A nuclear rotor with two frozen quasiparticles at spin 9: bounds from sums of squares

A rigid core with rotational constants a_k = 2, 1, 6 carries a fixed angular momentum j = (9/2, 0, 9/2). Its energy is Σ a_k (S_k − j_k)², less the constant 162. On the 19 states of S = 9, with [S_x, S_y] = iS_z,
H = 2 S_x² + S_y² + 6 S_z² − 18 S_x − 54 S_z.
Bound the lowest eigenvalue E.

After allowing for any numerical error, bounds are rounded outwards (lower ones down, upper ones up). Gaps and percentages come from the printed numbers, unless stated otherwise.

A coherent state along the unit vector n has ⟨S_x²⟩ = 76.5 n_x² + 4.5, so ⟨H⟩ = 153 n_x² + 76.5 n_y² + 459 n_z² − 162 n_x − 486 n_z + 40.5. At n = (√0.64, 0, 0.6), E ≤ −117.53. At the unrounded minimum the curvatures of ⟨H⟩/S are 5.439 and 66.20, so harmonic fluctuations would lower its −117.544 by (√66.20 − √5.439)²/4, to −125.966 (uncertified). With m the projection on the unrounded best n, the states m = 8 and 7 lie 35.8 and 72.9 above m = 9, and |⟨9|H|7⟩| ≈ 22.1. Mixing m ≥ 7 gives E ≤ −123.942, m ≥ 5 gives E ≤ −125.285, m ≥ 1 gives E ≤ −125.782 and m ≥ −7 gives E ≤ −125.791.

Berezin–Lieb. H is an integral over coherent-state projectors, which resolve the identity, of a function found by S_x → 10 n_x and S_x² → 10·10.5 n_x² − 5. So E is at least that function's minimum on the sphere. The function is 210 n_x² + 105 n_y² + 630 n_z² − 180 n_x − 540 n_z − 45. Adding −105 (n² − 1) and completing squares, E ≥ −45 + 105 − 90²/105 − 270²/525 ≥ −156.00.

Real squares. Adding −0.86 times the Casimir S_x² + S_y² + S_z² = 90 gives H − 77.4 = 1.14 S_x² + 0.14 S_y² + 5.14 S_z² − 18 S_x − 54 S_z. Completing each square, E ≥ 77.4 − 9²/1.14 − 27²/5.14 ≥ −135.49. Equality would need the sharp values S_x ≈ 7.89, S_y = 0 and S_z ≈ 5.25, against ΔS_y ΔS_z ≥ |⟨S_x⟩|/2 ≈ 3.945.

Complex squares are positive too, and bring in the commutators:
A = 1.25 S_x + 0.18 iS_y − 8.46, A†A = 1.5625 S_x² + 0.0324 S_y² − 21.15 S_x − 0.225 S_z + 71.5716,
B = 5.25 S_z − 1.08 iS_y − 26.91, B†B = 1.1664 S_y² + 27.5625 S_z² − 5.67 S_x − 282.555 S_z + 724.1481.
With −0.75 times the Casimir,
H − 67.5 = 1.25 S_x² + 0.25 S_y² + 5.25 S_z² − 18 S_x − 54 S_z = A†A/1.25 + B†B/5.25 + r S_y² − 8.46²/1.25 − 26.91²/5.25,
where r = 0.25 − 0.18²/1.25 − 1.08²/5.25 ≈ 0.0019 > 0. So E ≥ 67.5 − 8.46²/1.25 − 26.91²/5.25 ≥ −127.70.

Diagonalization gives E ≤ −125.79128, which is about 8.25 below the best coherent state's −117.544. Gaps are shares of that 8.25. The ground state's unrounded moments give ⟨A†A/1.25⟩ ≈ 1.2, ⟨B†B/5.25⟩ ≈ 0.64 and ⟨r S_y²⟩ ≈ 0.024. The harmonic estimate is too low by 2.1%. The best sums of squares of polynomials of degree d in the spin give these bounds, beside the (uncertified) moments of their dual solutions. Each row has its own certificate, which isn't printed, so d = 1 can beat the rounded squares above.
d | operators | E ≥ | gap | ⟨S_x²⟩ | ⟨S_y²⟩ | ⟨S_z²⟩ | ⟨S_x⟩ | ⟨S_z⟩ | time
1 | 4 | −127.65584 | 23% | 46.40 | 16.63 | 26.97 | 6.78 | 5.13 | 20 ms
2 | 9 | −125.79140 | 0.0015% | 49.97 | 12.33 | 27.70 | 6.97 | 5.16 | 50 ms
exact | – | −125.79129 | – | 49.97 | 12.33 | 27.70 | 6.97 | 5.16 | –

For other spins, with the linear terms multiplied by S/9, the energy, that scale and each method's gap are below. The row S = 9 uses the figures above, and the others unrounded ones.
S | E ≤ | scale | Berezin–Lieb | real squares | d = 1 | d = 2
2 | −2.72 | 1.09 | 908% | 227% | 103% | ≤0.01%
9/2 | −26.72 | 3.54 | 480% | 145% | 42% | 0.022%
9 | −125.79 | 8.25 | 366% | 118% | 23% | 0.0015%
18 | −538.62 | 18.0 | 319% | 103% | 12% | ≤0.01%
36 | −2221.95 | 38.1 | 293% | 93% | 6.7% | ≤0.01%